# A lower bound from local energies: one N–O π bond and two lone pairs of nitrosyl chloride with its O–N–Cl angle at 120°

Nitrosyl chloride (ClNO, SMILES O=NCl), with its O–N–Cl angle set to 120°. It lies in the xy plane. Bond lengths in Å: O–N 1.16. We keep 6 electrons in 4 atom-centred combinations of RHF/6-31G orbitals, and freeze the other 26. They are 1 = sp(N), 2 = pz(O), 3 = pz(N), 4 = p(O). Only the Coulomb integrals (pp|qq) and the larger exchange integrals (pq|pq) are kept, and the mean field of the others is included in h.

H = Σ h_pq E_pq + ½ Σ (pq|rs) (E_pq E_rs − δ_qr E_ps), where E_pq = a†_p↑ a_q↑ + a†_p↓ a_q↓. It is defined by these rounded integrals, in units of 10 millihartree, with h_pq = h_qp and (pq|rs) = (qp|rs) = (rs|pq). Any others are zero.
h11 = −322, h22 = −322, h33 = −303, h44 = −323, h14 = −8, h23 = −18
(11|11) = 82, (11|22) = 34, (11|33) = 68, (11|44) = 35, (22|22) = 81, (22|33) = 38, (22|44) = 71, (33|33) = 75, (33|44) = 39, (44|44) = 76
(13|13) = 11, (24|24) = 4

Proved bounds are rounded outwards, and the gaps between them come from the printed numbers. Means, estimates and other approximate numbers below are rounded one at a time, so a list of them can miss its exact total in the last digit, and one that shows as zero may just be small. The bounds and gains that are used to compare choices come from unrounded coefficients, so a proof with rounded ones can differ from them. Choices that are combined are tuned again together, so their gains do not simply add.

The aim is to bound the lowest energy E with three up and three down electrons from below, using only a guess at the sizes of the ground state's amplitudes.

## A trial state

For an upper bound use a Gutzwiller state ψ. Start from the determinant with these molecular orbitals, given as unnormalized combinations of orbitals 1 to 4:
two electrons in each of (1, 0, 0, 0), (0, 5, 4, 0) and (0, 0, 0, 1)
Expand it in occupations of the original orbitals, and multiply each term by g_p for every doubly occupied p, with g = (1, 0.6, 0.6, 1).
Let z1 be the number of electrons in orbital 1 minus one, m1 its up electrons minus its down electrons, and so on. Summing exactly over the determinants of ψ gives, after rounding,
⟨z⟩ ≈ (1.00, 0.12, −0.12, 1.00)
⟨z²⟩ ≈ (1.00, 0.28, 0.28, 1.00)
The off-diagonal elements of h contribute −31.708 to its energy and the rest of H −1160.189, both rounded up, so E ≤ −1191.89.

## One square for each pair of determinants

Choose any positive number u_I for each determinant I. If H connects I and J by the element t, take the vector v = u_J |I⟩ ± u_I |J⟩, with the sign of t. The nonnegative operator |t| v v†/(u_I u_J) has that same element, and has |t| u_J/u_I and |t| u_I/u_J on its diagonal. Subtracting one of these for every such pair leaves a diagonal operator, with the values
e_I = H_II − Σ_J |H_IJ| u_J/u_I, summed over J ≠ I.
So E is at least the lowest of these local energies, which is Barta's inequality. The off-diagonal elements of H are the h_pq, for an electron that moves between p and q, and the exchange integrals (pq|pq), for two opposite spins that change places or a pair that moves. Measure the local energies from −1170, the lowest H_II, and write a determinant by what each orbital holds.

Taking every u = 1 gives Gershgorin's bound.

The lowest local energies are those of these determinants, and of any with the same sum:
|2↑↓2⟩: 0 − 2·18 = −36
|22↑↓⟩: 3 − 18 − 8 = −23
|2202⟩: 27 − 2·18 − 11 = −20
So E ≥ −1170 − 36 = −1206. The mean local energy, weighted by u², is about 2.50.
That mean is the energy of u itself when the signs are ignored, so no choice of u can give a bound above it.

## Improving the guess

Raising u for a determinant raises its own local energy and lowers its neighbours'. So u should grow where the local energy is lowest. Take u to be a product of factors g^f, like a Jastrow factor, where each f is a simple function of the occupations. These are the families to try:
- each orbital's charge: z1, z2, z3, z4
- Gutzwiller factors: z1², z2², z3², z4²
- spins across the strong hops: m1 m4, m2 m3
- charges across the strong hops: z1 z4, z2 z3
- both ends of a strong hop charged: z1² z4², z2² z3²
- other pairs of charges: z1 z2, z1 z3, z2 z4, z3 z4
- other coupled spins: m1 m3, m2 m4
A family is promising if it accounts for much of the variation in the local energy. So each round shows the share of its variance, weighted by u², that a least-squares fit gains from the family. But the bound depends only on the lowest local energies, so a family helps only if it tells those determinants from their neighbours. The last column is the lowest local energy with that family added, when all the g are tuned to make it highest (computed, not proved). We take the best by that column, for up to four rounds. After each choice we tune the g with a preference for values near 1, round them, and then adjust them in steps of 0.01 to raise the bound. That preference, as well as the rounding, can leave the bound below the value in the table.

## Round 1

| family | share of the variance | lowest local energy |
| --- | --- | --- |
| each orbital's charge | 62% | −36.0 |
| Gutzwiller factors | 47% | −28.9 |
| spins across the strong hops | 34% | −28.9 |
| charges across the strong hops | 56% | −25.6 |
| both ends of a strong hop charged | 30% | −28.9 |
| other pairs of charges | 28% | −36.0 |
| other coupled spins | 6% | −36.0 |

Take charges across the strong hops. Tuning, rounding and adjusting the g gives
u = 3.35^(z1 z4) · 1.41^(z2 z3)

The lowest local energies are those of these determinants, and of any with the same sum, where the ratios are shown rounded:
|2↑↓2⟩: 0 − 36·0.7092 ≈ −25.53
|2202⟩: 27 − 36·1.410 − 11·0.177 ≈ −25.71
|0222⟩: 90 − 11·5.6448 − 16·3.3500 ≈ −25.69
So E ≥ −1170 − 25.71 = −1195.71. The mean local energy, weighted by u², is about −13.63.

## Round 2

| family | share of the variance | lowest local energy |
| --- | --- | --- |
| each orbital's charge | 42% | −22.2 |
| Gutzwiller factors | 30% | −25.3 |
| spins across the strong hops | 23% | −25.3 |
| both ends of a strong hop charged | 26% | −25.3 |
| other pairs of charges | 33% | −22.4 |
| other coupled spins | 2% | −25.6 |

Take each orbital's charge. Tuning, rounding and adjusting the g gives
u = 1.93^(z1 z4) · 1.66^(z2 z3) · 1.44^(z1) · 0.75^(z2) · 0.6^(z3) · 1.78^(z4)

The lowest local energies are those of these determinants, and of any with the same sum, where the ratios are shown rounded:
|2↑↓2⟩: 0 − 18·0.753 − 18·0.482 ≈ −22.23
|2202⟩: 27 − 36·1.328 − 11·0.128 ≈ −22.22
|2022⟩: 53 − 36·2.0750 − 4·0.1313 ≈ −22.23
So E ≥ −1170 − 22.23 = −1192.23. The mean local energy, weighted by u², is about −18.83.

## Round 3

| family | share of the variance | lowest local energy |
| --- | --- | --- |
| Gutzwiller factors | 9% | −22.1 |
| spins across the strong hops | 0% | −22.2 |
| both ends of a strong hop charged | 7% | −22.2 |
| other pairs of charges | 26% | −22.1 |
| other coupled spins | 24% | −22.1 |

None of these beats the previous table's best by more than 2 millihartree, so stop.

## Where the slack is

The bound is about 0.34 below the upper bound. In ψ the squares account for 0.33 of that, and local energies above the lowest for 0.00. Rounding accounts for the remaining 0.01. A perfect u would give about −1192.14 (computed, not proved), which is the lowest energy if every off-diagonal element of H is made negative. That is E itself, to these digits, so the fermions' signs cost nothing here.

## Result

So −1192.23 ≤ E ≤ −1191.89 is proved for this Hamiltonian. The window is 0.34 wide (about 3.4 millihartree). Diagonalizing in floating point gives E ≈ −1192.14, which isn't part of the proof.

# The same method for 6 electrons in 5 orbitals of allylamine

Allylamine (C₃H₇N, SMILES C=CCN, with its heavy atoms numbered from the left). Bond lengths in Å: C1–C2 1.32; C3–N 1.46. We keep 6 electrons in 5 atom-centred combinations of RHF/6-31G orbitals, and freeze the other 26. They are 1 = sp(C3→N), 2 = sp(N→C3), 3 = sp(N), 4 = p(C1), 5 = p(C2). Only the Coulomb integrals (pp|qq) and the larger exchange integrals (pq|pq) are kept, and the mean field of the others is included in h. Off-diagonal elements of h that are smaller than 30 millihartree are dropped.

H = Σ h_pq E_pq + ½ Σ (pq|rs) (E_pq E_rs − δ_qr E_ps), where E_pq = a†_p↑ a_q↑ + a†_p↓ a_q↓. It is defined by these rounded integrals, in units of 5 millihartree, with h_pq = h_qp and (pq|rs) = (qp|rs) = (rs|pq). Any others are zero.
h11 = −430, h22 = −555, h33 = −504, h44 = −266, h55 = −320, h12 = −90, h13 = −12, h15 = 19, h23 = −12, h35 = −6, h45 = −31
(11|11) = 156, (11|22) = 102, (11|33) = 74, (11|44) = 39, (11|55) = 60, (22|22) = 184, (22|33) = 130, (22|44) = 31, (22|55) = 45, (33|33) = 144, (33|44) = 28, (33|55) = 39, (44|44) = 120, (44|55) = 66, (55|55) = 125
(23|23) = 12

The aim is to bound the lowest energy E with three up and three down electrons from below, using only a guess at the sizes of the ground state's amplitudes.

## A trial state

For an upper bound use a Gutzwiller state ψ. Start from the determinant with these molecular orbitals, given as unnormalized combinations of orbitals 1 to 5:
two electrons in each of (36, 50, 0, 3, −2), (0, 0, 25, −1, 1) and (−3, 1, 1, 50, 33)
Expand it in occupations of the original orbitals, and multiply each term by g_p for every doubly occupied p, with g = (1, 0.7, 0.95, 0.45, 0.9).
Summing exactly over the determinants of ψ gives, after rounding,
⟨z⟩ ≈ (−0.12, 0.12, 1.00, 0.04, −0.04)
⟨z²⟩ ≈ (0.42, 0.42, 1.00, 0.29, 0.30)
The off-diagonal elements of h contribute −235.64 to its energy and the rest of H −1520.22, both rounded up, so E ≤ −1755.86.

## One square for each pair of determinants

The off-diagonal elements of H are the h_pq, for an electron that moves between p and q, and the exchange integrals (pq|pq), for two opposite spins that change places or a pair that moves. Measure the local energies from −1562, the lowest H_II, and write a determinant by what each orbital holds.

Taking every u = 1 gives Gershgorin's bound.

The lowest local energies are those of these determinants, and of any with the same sum:
|↑↓2↑↓⟩: 0 − 2·90 − 2·31 − 2·19 − 2·12 − 6 = −310
|↑↓2↓↑⟩: 0 − 2·90 − 2·31 − 2·12 − 6 = −272
|022↑↓⟩: 34 − 2·90 − 2·31 − 2·12 − 19 − 6 = −257
So E ≥ −1562 − 310 = −1872. The mean local energy, weighted by u², is about −70.60.

## Improving the guess

Take u to be a product of factors g^f, like a Jastrow factor, where each f is a simple function of the occupations. These are the families to try:
- each orbital's charge: z1, z2, z3, z4, z5
- Gutzwiller factors: z1², z2², z3², z4², z5²
- spins across the strong hops: m1 m2, m4 m5
- charges across the strong hops: z1 z2, z4 z5
- both ends of a strong hop charged: z1² z2², z4² z5²
- other pairs of charges: z1 z3, z1 z4, z1 z5, z2 z3, z2 z5
- other coupled spins: m1 m3, m1 m5, m2 m3, m3 m5
The last column is the lowest local energy with that family added, when all the g are tuned to make it highest (computed, not proved).

## Round 1

| family | share of the variance | lowest local energy |
| --- | --- | --- |
| each orbital's charge | 38% | −288.6 |
| Gutzwiller factors | 21% | −253.2 |
| spins across the strong hops | 18% | −257.9 |
| charges across the strong hops | 34% | −275.4 |
| both ends of a strong hop charged | 8% | −275.4 |
| other pairs of charges | 16% | −285.9 |
| other coupled spins | 1% | −277.2 |

Take Gutzwiller factors. Tuning, rounding and adjusting the g gives
u = 0.97^(z1²) · 0.92^(z2²) · 2.13^(z3²) · 0.72^(z4²) · 0.97^(z5²)

The lowest local energies are those of these determinants, and of any with the same sum, where the ratios are shown rounded:
|↑↓2↑↓⟩: 0 − 180·0.8924 − 62·0.6984 − 38·0.9409 − 18·0.4554 − 12·0.4319 ≈ −253.07
|02↑↓2⟩: 79 − 180·1.1206 − 38·1.0628 − 18·2.1959 − 12·2.3152 − 31·0.7423 ≈ −253.41
|02202⟩: 89 − 180·1.1206 − 62·1.4318 − 38·1.0628 − 24·0.4840 ≈ −253.48
So E ≥ −1562 − 253.49 = −1815.49. The mean local energy, weighted by u², is about −75.05.

## Round 2

| family | share of the variance | lowest local energy |
| --- | --- | --- |
| each orbital's charge | 39% | −237.7 |
| spins across the strong hops | 11% | −234.2 |
| charges across the strong hops | 48% | −230.3 |
| both ends of a strong hop charged | 5% | −225.4 |
| other pairs of charges | 16% | −231.3 |
| other coupled spins | 1% | −240.7 |

Take both ends of a strong hop charged. Tuning, rounding and adjusting the g gives
u = 0.51^(z1²) · 0.56^(z2²) · 1.53^(z3²) · 0.4^(z4²) · 0.55^(z5²) · 3.16^(z1² z2²) · 3.11^(z4² z5²)

The lowest local energies are those of these determinants, and of any with the same sum, where the ratios are shown rounded:
|022↑↓⟩: 34 − 180·1.1080 − 62·0.6842 − 24·0.4056 − 19·0.3413 − 6·0.3595 ≈ −226.24
|0↑2↓2⟩: 75 − 38·3.565 − 90·1.098 − 24·1.282 − 31·0.727 − 12·1.157 ≈ −226.48
|02↑2↓⟩: 89 − 180·1.10804 − 31·1.37500 − 12·2.61707 − 19·1.06137 − 12·0.94937 − 12·0.86460 ≈ −226.41
So E ≥ −1562 − 226.48 = −1788.48. The mean local energy, weighted by u², is about −92.33.

## Round 3

| family | share of the variance | lowest local energy |
| --- | --- | --- |
| each orbital's charge | 40% | −213.1 |
| spins across the strong hops | 12% | −220.4 |
| charges across the strong hops | 59% | −222.0 |
| other pairs of charges | 17% | −211.6 |
| other coupled spins | 2% | −221.9 |

Take other pairs of charges. Tuning, rounding and adjusting the g gives
u = 0.53^(z1²) · 0.65^(z2²) · 2.14^(z3²) · 0.35^(z4²) · 0.39^(z5²) · 2.42^(z1² z2²) · 4.9^(z4² z5²) · 1.2^(z1 z3) · 0.76^(z1 z4) · 0.72^(z1 z5) · 1.38^(z2 z3) · 0.99^(z2 z5)

The lowest local energies are those of these determinants, and of any with the same sum, where the ratios are shown rounded:
|↑2↓↑↓⟩: 26 − 90·0.81538 − 12·3.29231 − 12·3.15648 − 31·0.67561 − 31·0.66216 − 12·1.65747 − 19·0.70176 − 19·0.68779 ≈ −212.53
|02220⟩: 92 − 180·1.08997 − 62·1.56238 − 24·0.33441 − 12·0.29237 ≈ −212.60
|↑↓↑2↓⟩: 119 − 90·1.0970 − 90·0.6336 − 12·4.0895 − 19·1.8509 − 31·1.1143 − 24·1.0080 − 19·1.0691 − 12·1.0000 ≈ −212.04
So E ≥ −1562 − 212.6 = −1774.6. The mean local energy, weighted by u², is about −63.66.

## Round 4

| family | share of the variance | lowest local energy |
| --- | --- | --- |
| each orbital's charge | 29% | −204.1 |
| spins across the strong hops | 7% | −207.8 |
| charges across the strong hops | 28% | −206.4 |
| other coupled spins | 1% | −208.1 |

Take each orbital's charge. Tuning, rounding and adjusting the g gives
u = 0.95^(z1²) · 0.47^(z2²) · 1.01^(z3²) · 0.32^(z4²) · 0.38^(z5²) · 1.86^(z1² z2²) · 5.4^(z4² z5²) · 1.6^(z1 z3) · 1.73^(z1 z4) · 1.59^(z1 z5) · 0.7^(z2 z3) · 0.96^(z2 z5) · 0.49^(z1) · 1.29^(z2) · 2.51^(z3) · 0.82^(z4) · 0.77^(z5)

The lowest local energies are those of these determinants, and of any with the same sum, where the ratios are shown rounded:
|↑↓2↑↓⟩: 0 − 90·0.95655 − 90·0.72105 − 31·0.69928 − 31·0.61660 − 19·0.23117 − 19·0.22299 − 12·0.23916 − 12·0.18362 − 6·0.11542 ≈ −206.17
|022↑↓⟩: 34 − 180·1.04543 − 31·0.66947 − 31·0.64406 − 24·0.25003 − 19·0.22809 − 6·0.15929 ≈ −206.19
|02220⟩: 92 − 180·1.0920 − 62·1.4937 − 24·0.2720 − 12·0.2043 ≈ −206.15
So E ≥ −1562 − 206.19 = −1768.19. The mean local energy, weighted by u², is about −166.14.

## Where the slack is

The bound is about 12.33 below the upper bound. In ψ the squares account for 7.94 of that, and local energies above the lowest for 4.38. Rounding accounts for the remaining 0.01. A perfect u would make all the local energies equal, and give about −1761.41 (computed, not proved), which is the lowest energy if every off-diagonal element of H is made negative. The rest of the way to E is the price of ignoring the signs, which can't all be favourable around every loop of moves.

## Result

So −1768.19 ≤ E ≤ −1755.86 is proved for this Hamiltonian. The window is 12.33 wide (about 62 millihartree). Diagonalizing in floating point gives E ≈ −1756.06, which isn't part of the proof.